Extinction rate of branching run-and-tumble particles

Each site of an infinite chain is empty (0) or holds a particle (moving right, R, or left, L). Strings of adjacent sites change as follows:
R → 0 and L → 0 at rate 1 each
R0 → 0R and 0L → L0 at rate 1.5 each
R → L and L → R at rate 1.5 each
R0 → RR and 0L → LL at rate 0.5 each
RL → LR at rate 1
Bound the gap α above the empty state: the supremum of the rates at which the mean particle number decays exponentially from every finite start.

Bounds are rounded outwards (lower ones down, upper ones up). Percentages come from the printed bounds.

Let [w] count the occurrences of a pattern w, with * for any site, and let a prime denote the expected rate of change. Empty sites can be eliminated, as in [R0] = [R] − [RL] − [RR]. Then
[L]′ = −2[L] + 1.5[R] − 0.5[LL] − 0.5[RL]
[R]′ = 1.5[L] − 2[R] − 0.5[RL] − 0.5[RR]
[LL]′ = 0.5[L] − 7[LL] + 1.5[LR] + [RL] + 2[L*L] − 0.5[LLL] − [LRL] + 0.5[RLL]
[LR]′ = 1.5[LL] − 8[LR] + [RL] + 1.5[RR] + 1.5[LLR] + 0.5[LRL] + 1.5[LRR] + 0.5[RLR]
[RL]′ = 1.5[LL] − 6[RL] + 1.5[RR] + 4[R*L] − 3[RLL] − 3[RRL]
[RR]′ = 0.5[R] + 1.5[LR] + [RL] − 7[RR] + 2[R*R] − [RLR] + 0.5[RRL] − 0.5[RRR]

Lower bounds. These equations need not close. It is enough to find a combination F, at least a multiple of the particle number, with F′ ≤ −γF in every finite configuration; then α ≥ γ.
- F = [L] + [R] has F′ = −0.5[L] − 0.5[R] − 0.5[LL] − [RL] − 0.5[RR]. On the configurations R, L, RR, RL, LR, LL, −F′/F is 0.50, 0.50, 0.75, 1.00, 0.50, 0.75. In general −F′ − 0.5F = 0.5[RR] + [RL] + 0.5[LL] ≥ 0, so α ≥ 0.5.
- F = 20[L] + 20[R] − 3[LL] − [LR] − 5[RL] − 3[RR] = 17[R] + 17[L] + [0R] + 3[0L] + 2[R0] has F′ = −11.5[L] − 11.5[R] + 2[LL] − [LR] + 3[RL] + 2[RR] − 6[L*L] + 1.5[LLL] − 1.5[LLR] + 2.5[LRL] − 1.5[LRR] − 20[R*L] − 6[R*R] + 13.5[RLL] + 2.5[RLR] + 13.5[RRL] + 1.5[RRR]. On the configurations R, L, RR, RL, LR, LL, −F′/F is 0.58, 0.58, 0.57, 0.57, 0.62, 0.57. In general −F′ − 0.56F = 0.28[RR] + 0.4[RL] + 2.16[LR] + 0.28[LL] + 0.3[0R0] + 0.3[0L0] + 6[R0R] + 20[R0L] + 4.2[RRR] + 6.2[RRL] + 3.2[RLR] + 6.2[RLL] + 6[L0L] + 1.2[LRR] + 3.2[LRL] + 1.2[LLR] + 4.2[LLL] ≥ 0, so α ≥ 0.56.

Upper bounds. Ending the process once its particles span more than 2 sites only speeds the decay. The shapes R, L, RR, RL, LR, LL then have the generator G = [[−3,1.5,0.5,0,0,0], [1.5,−3,0,0,0,0.5], [2,0,−7,1.5,1.5,0], [1,1,1.5,−6,1,1.5], [1,1,1.5,0,−9,1.5], [0,2,0,1.5,1.5,−7]]. The vector f = (62, 62, 45, 60, 33, 45) has −Gf = (70.5, 70.5, 51.5, 68, 38, 51.5) ≤ 1.16f, so α ≤ 1.16. Widths 1, 2, 3, 5, 7 with f optimized give 1.50, 1.14, 0.929, 0.745, 0.671 (the last in 2 s).

An F with F′ ≥ −γF likewise gives α ≤ γ. Linear programs over the patterns up to each length, verified in integers, give:
length | α ≥ | α ≤ | seconds
1 | 0.500 | 1.00 | 0.2
2 | 0.575 | 0.865 | 0.2
3 | 0.595 | 0.774 | 0.3
4 | 0.602 | 0.716 | 0.7
5 | 0.604 | 0.677 | 8

So 0.604 ≤ α ≤ 0.671, a width of 10% of the upper bound. Counts of single sites reach 75% of the upper bound.